Bounds on the magnetization of the infinite-U Hubbard model on a chain with 8-rings and six sites per cell at n = 5/6

Spin-½ electrons move on an infinite one-dimensional lattice with sites A, B, C, D, E and F in each cell, and the operators c are projected so that no site is doubly occupied. Each cell's bonds, with the far end's cell offset in brackets, are of three types:
  α: A–B, C–F
  β: B–D, E–F, A–D(1), E–C(1)
  γ: D–E
Coordination numbers are 2 for A, B, C and F, and 3 for D and E.

  H = −Σ_bonds t T_ij,

with T_ij = Σ_σ (c†_iσ c_jσ + h.c.) and n_i = n_i↑ + n_i↓. Here t = 1. There are n = 5/6 electrons per site, or 5 per cell. Let m be twice the total Sᶻ per site, and e(m) the lowest energy per site at that m. How large can m be in a ground state, with and without a field term −b m?

Bounds are rounded outwards (lower ones down, upper ones up), the lines' intercepts down and trial values Φ up. Percentages come from the printed numbers.

Lower bounds come from Anderson's argument. In a symmetry-averaged state equivalent terms have equal means, so one cell of H − μ Σ n_i − 2bSᶻ has the same mean as any cluster operator h with the same total coefficient for each type of term. That mean is at least the lowest level of h over all particle numbers. The equivalent sites are A ~ B ~ C ~ F and D ~ E. The coefficients are optimized on the sites A0 B0 D0 E0 C1, and then on A0 B0 D0 E0 F0 C1 D1 E1 F1, there with T_ij and S_i·S_j allowed on further pairs (S_i the spin at i), in 14 s a point. Sites are named by position, so B1 is site B of cell 1. Upper bounds are from matrix-product states of bond dimension up to 56. The gap between the two is given relative to the energy 0.3670 that the lowest trial state gains over uncorrelated sites, filled at random. These have energy 0.

At m = 13/18, with sites numbered from 1 as listed, the coefficients on five sites, at μ = 2.41 and b = 0, round to
  h = −2 T_12 − 1.49 T_23 − 2.51 T_45 − T_34 − 1.99 n_1 − 4.1 n_2 − 3.55 n_5 − 2.05 n_3 − 2.77 n_4.
With 0, 1, 2, … electrons the lowest levels are about 0.00, −6.00, −11.57, −13.76, −14.465, −14.460. The proved minimum gives e ≥ [−14.4649 + 2.41 × 5]/6 ≥ −0.4025. A separate certificate, not shown, has less rounded coefficients, and its own minimum over all particle numbers gives −0.4024.

The table's other lower bounds, including all those on 9 sites, come from separate certificates that are not shown. Unless stated otherwise, what follows uses the better lower bound in each row. Full polarization is m = 5/6. Each certificate holds at every m, as a line of slope b below e(m).
m | lower bound, 5 sites | lower bound, 9 sites | upper bound | gap | the better bound's line
0 | −0.4024 | −0.3806 | −0.3667 | 3.8% | −0.3806
1/6 | −0.4024 | −0.3806 | −0.3666 | 3.8% | −0.3806
1/3 | −0.4024 | −0.3808 | −0.3668 | 3.8% | −0.3812 + 0.001m
1/2 | −0.4024 | −0.3805 | −0.3670 | 3.7% | −0.381 + 0.001m
2/3 | −0.4024 | −0.3794 | −0.3645 | 4.1% | −0.3948 + 0.023m
13/18 | −0.4024 | −0.3771 | −0.3619 | 4.1% | −0.4226 + 0.063m
5/6 | −0.4024 | −0.3646 | −0.3543 | 2.8% | –
At full polarization any large enough b will do, so no line is listed.

Without a field, no line may lie above a trial energy at the ground state's m. Here the state with m = 1/2 reaches −0.3670, and the table's lines give no useful limit on m. By convexity and spin reversal e(0) is the minimum, so full polarization costs at least −0.3646 + 0.3670 = 0.0024 and at most −0.3543 + 0.3806 = 0.0263 per site. To beat the state with m = 1/2, saturation needs b ≥ (−0.3646 + 0.3670)/(1/3) ≥ 0.007.

In a field, m minimizes e − bm. A line a + sm and a trial value Φ of e − bm then require a + (s − b)m ≤ Φ.
  At b = 0.04 the state with m = 2/3 reaches −0.3911, so m ≥ (−0.3911 + 0.3806)/(0 − 0.04) ≥ 0.26.
  At b = 0.06 the state with m = 13/18 reaches −0.4052, so m ≥ (−0.4052 + 0.3810)/(0.001 − 0.06) ≥ 0.41.
  At b = 0.02 the table's lines give no useful limit on m.

Convexity also brackets the field that holds a given m between chords (lower limits under 0.01 are left out):
  m = 1/6: b ≤ (−0.3645 + 0.3806)/0.5 ≤ 0.04
  m = 1/3: b ≤ (−0.3619 + 0.3808)/(7/18) ≤ 0.05
  m = 1/2: b ≤ (−0.3543 + 0.3805)/(1/3) ≤ 0.08
  m = 2/3: b ≤ (−0.3543 + 0.3794)/(1/6) ≤ 0.16
  m = 13/18: b ≤ (−0.3543 + 0.3771)/(1/9) ≤ 0.21